Anticommutation bounds for the Kitaev model in a field on a ring of 14

With Pauli matrices X, Y, Z on 14 sites, H is the sum of
3XᵢXⱼ on i–j = 1–14, 2–3, 6–7, 8–9, 10–11, 12–13
YᵢYⱼ on i–j = 1–2, 4–5, 7–8, 11–12
3ZᵢZⱼ on i–j = 3–4, 5–6, 9–10, 13–14
−Zᵢ on every site
Bound its lowest eigenvalue E₀.

Bounds, including those on the stars' eigenvalues, are rounded outwards (lower ones down, upper ones up). Percentages come from the printed bounds.

The 28 terms alone give E₀ ≥ −10×3 − 18×1 = −48. If strings P anticommute in pairs, (Σ cP)² = Σ c². Split H into such groups, and add up their minima:
  3X₁X₁₄ + Y₁Y₂ − Z₁ ≥ −√11
  3X₂X₃ + 3Z₃Z₄ ≥ −√18
  3X₆X₇ + 3Z₅Z₆ ≥ −√18
  3X₈X₉ + 3Z₉Z₁₀ ≥ −√18
  3X₁₀X₁₁ + Y₁₁Y₁₂ − Z₁₁ ≥ −√11
  3X₁₂X₁₃ + 3Z₁₃Z₁₄ ≥ −√18
  Y₄Y₅ − Z₄ ≥ −√2
  Y₇Y₈ − Z₈ ≥ −√2
  the 10 terms left, one by one, ≥ −10
So E₀ ≥ −2×√11 − 4×√18 − 2×√2 − 10×1 ≥ −36.433.

Halving some terms between two groups does better:
  1.5X₁X₁₄ + 0.5Y₁Y₂ − Z₁ ≥ −√3.5
  1.5X₁X₁₄ + 3Z₁₃Z₁₄ ≥ −√11.25
  1.5X₂X₃ + 0.5Y₁Y₂ − Z₂ ≥ −√3.5
  1.5X₂X₃ + 3Z₃Z₄ ≥ −√11.25
  1.5X₆X₇ + 0.5Y₇Y₈ − Z₇ ≥ −√3.5
  1.5X₆X₇ + 3Z₅Z₆ ≥ −√11.25
  1.5X₈X₉ + 0.5Y₇Y₈ − Z₈ ≥ −√3.5
  1.5X₈X₉ − Z₉ ≥ −√3.25
  1.5X₁₀X₁₁ + 0.5Y₁₁Y₁₂ − Z₁₁ ≥ −√3.5
  1.5X₁₀X₁₁ + 3Z₉Z₁₀ ≥ −√11.25
  1.5X₁₂X₁₃ + 0.5Y₁₁Y₁₂ − Z₁₂ ≥ −√3.5
  1.5X₁₂X₁₃ − Z₁₃ ≥ −√3.25
  0.5Y₄Y₅ − Z₄ ≥ −√1.25
  0.5Y₄Y₅ − Z₅ ≥ −√1.25
  the 4 terms left, one by one, ≥ −4
So E₀ ≥ −6×√3.5 − 4×√11.25 − 2×√3.25 − 2×√1.25 − 4×1 ≥ −34.483.

Or split H into stars, each with the field on a site and half of each of its bonds. Their lowest eigenvalues are at least −1.871 for {1,2,7,8,11,12}, −2.916 for {3,6,9,10,13,14} and −2.55 for {4,5}, so E₀ ≥ −33.822.

From above, take a stabilizer state with Z₂ = Z₃ = Z₆ = Z₇ = +1 and X₁X₁₄ = X₈X₉ = X₁₀X₁₁ = X₁₂X₁₃ = Z₃Z₄ = Z₅Z₆ = −1. Then Z₄ = Z₃Z₄·Z₃ = −1 (frustrated) and Z₅ = Z₅Z₆·Z₆ = −1 (frustrated). The other 16 terms average 0, as each anticommutes with one of these (X₂X₃ with Z₂, X₆X₇ with Z₆, Y₁Y₂ with Z₂, Y₄Y₅ with Z₃Z₄, Y₇Y₈ with Z₇, Y₁₁Y₁₂ with X₁₀X₁₁, Z₉Z₁₀ with X₈X₉, Z₁₃Z₁₄ with X₁X₁₄, …). So E₀ ≤ −6×3 − 4×1 + 2×1 = −20.

A Lanczos vector on 16,384 states certifies E₀ ≤ −25.84597. Relative to that upper bound, the groups are 33% off, the stars 31% and the stabilizer state 23%. A moment bound minimizes ⟨H⟩ requiring only ⟨O†O⟩ ≥ 0, for O in the span of 1 and:
  the 42 single Paulis (78 moments after symmetry): E₀ ≥ −34.546, 34% off
  the 28 terms, knowing only which anticommute (Lovász): E₀ ≥ −32.900, 27% off
  the terms, with their true products (188 moments, 0.2 s): E₀ ≥ −27.427, 6.1% off
  + all strings on a site or bond (669 moments, 0.3 s): E₀ ≥ −26.256, 1.6% off
  + products of touching terms (803 moments, 0.5 s): E₀ ≥ −25.914, 0.26% off

Uncertified means of each type of term:
term | Lovász | last relaxation | a ground state
XX | −0.594 | −0.729 | −0.726
YY | −0.380 | −0.237 | −0.211
ZZ | −0.816 | −0.619 | −0.623
Z | 0.778 | 0.316 | 0.318